Enclosing the natural occupation numbers of 2-cyanofuran

2-Cyanofuran, C₅H₃NO, is the planar ring O–C(CN)–CH–CH–CH, numbered 1 to 5 in that order, with C6–N7 on C2. The ring atoms lie on a circle in the yz plane, with z pointing from its centre to O1 and numbers increasing from +z towards +y, and outside bonds are radial. It has O1–C2 = 1.35, C2–C3 = 1.39, C3–C4 = 1.42, C4–C5 = 1.38, C5–O1 = 1.34, C2–C6 = 1.42, C6–N7 = 1.16 and C–H = 1.09 Å. Ĥ is the Coulomb Hamiltonian of 8 π electrons (40 more are frozen) in 7 orbitals: π₁² π₂² π₃² π₄² of Hartree–Fock (RHF) in cc-pVDZ, and the 3 virtual π combinations closest to the STO-3G space. Its rounded integrals define a finite-basis problem, not the continuum one. Energies are in mEh, with totals counted from E(RHF) = −320.372 Eh. The Fock levels are π₁ −678 (59% on O1), π₂ −506 (43% on C6), π₃ −421 (38% on C4), π₄ −340 (32% on C2), π₅ 165 (22% each on C3 and C5), π₆ 298 (41% on C4) and π₇ 405 (37% on C6). Percentages are uncertified weights of orbitals on atoms and, below, of vectors in excitations i → a of the RHF determinant (only the largest are listed).

ψ is the lowest of 490 ¹A′ states (in Cs), and n₁ ≥ … ≥ n₇ are the eigenvalues of its spin-summed one-electron density matrix. Given sharp floors L under its energy and β under the next level, bound them from the energies E and occupations of trial states φ: Ritz vectors in the Hartree–Fock determinant's Krylov spaces. Bounds are rounded outwards. Widths are taken from the printed bounds; other table entries, intermediate steps and diagnostics use unrounded values.

As an exception, sums of occupations come from their rounded bounds. The margin (±) from Weyl's inequality is rounded up.

The second ¹A′ level (36% π₃ → π₅), rounded down, is β = 216. A verified Cholesky factorization of Ĥ − β plus a rank-one term proves that only ψ lies below it (this step needs the whole matrix, and is not timed below). A converged Temple bound gives L ≈ −75.2913. By Eckart, the angle between φ and ψ has sin²θ ≤ (E − L)/(β − L). Half of any orbital's occupation is a probability, sin²α, and no measurement separates two states by more than their angle, so α moves by at most θ. By min–max this holds for each n_k.

Krylov 4 lies 0.68264 above L, so θ ≤ arcsin √(0.68264/291.291) ≈ 0.04843. Its n₅ = 0.0813 has α = 0.2030, so ψ's lies between 2 sin²(0.2030 − θ) and 2 sin²(0.2030 + θ), in [0.047, 0.124]. Its n₄ = 1.9267 has α = 1.3782, so ψ's lies between 2 sin²(1.3782 − θ) and 2 sin²(1.3782 + θ), in [1.886, 1.959]. Weyl's inequality with the trace distance gives only n₅ = 0.0813 ± 0.0969, which does not even prove it positive. The last column divides by the uncertified true n₅ = 0.0895.
φ | dimension | ms to find φ | E − L | θ ≤ | true θ (uncertified) | n₄ of φ | of ψ | n₅ of φ | of ψ | width/n₅
RHF | 1 | <0.1 | 75.3 | 0.534 | 0.31 | 2 | [1.483, 2] | 0 | [0, 0.517] | 5.8
Krylov 2 | 2 | 0.9 | 9.71 | 0.184 | 0.11 | 1.9540 | [1.782, 2] | 0.0495 | [0, 0.225] | 2.5
Krylov 4 | 4 | 2 | 0.683 | 0.0485 | 0.034 | 1.9267 | [1.886, 1.959] | 0.0813 | [0.047, 0.124] | 0.86
Krylov 6 | 6 | 2 | 0.0744 | 0.0160 | 0.012 | 1.9193 | [1.906, 1.932] | 0.0884 | [0.075, 0.103] | 0.31
Krylov 8 | 8 | 3 | 0.00928 | 0.00565 | 0.0041 | 1.9179 | [1.9133, 1.9224] | 0.0897 | [0.0850, 0.0944] | 0.11
Krylov 12 | 12 | 4 | 6.85×10⁻⁵ | 0.000485 | 0.00034 | 1.9180 | [1.91762, 1.91839] | 0.0896 | [0.08916, 0.08997] | 0.0091

With Krylov 12's θ ≤ 0.000485:
occupation | φ's natural orbital | in φ | α | in ψ
n₁ | 90% π₁ | 1.99282 | 1.51085 | [1.99270, 1.99294]
n₂ | 45% π₂ | 1.95423 | 1.41894 | [1.95393, 1.95452]
n₃ | 51% π₂ | 1.94728 | 1.40772 | [1.94696, 1.94760]
n₄ | 96% π₄ | 1.91801 | 1.36691 | [1.91762, 1.91839]
n₅ | 100% π₅ | 0.08957 | 0.21323 | [0.08916, 0.08997]
n₆ | 97% π₆ | 0.05514 | 0.16682 | [0.05482, 0.05547]
n₇ | 97% π₇ | 0.04295 | 0.14708 | [0.04267, 0.04324]

The weak occupations, from n₅ on, add up to [0.1866, 0.1887], while 8 less the others gives [0.1865, 0.1888]. Between 0.02 and 1.98, a common rule for choosing active orbitals, lie n₂ to n₇, and provably no others. Lowering L by 0.1 would widen n₅ to [0.074, 0.106], by 1 to [0.047, 0.145] and by 10 to [0.001, 0.299].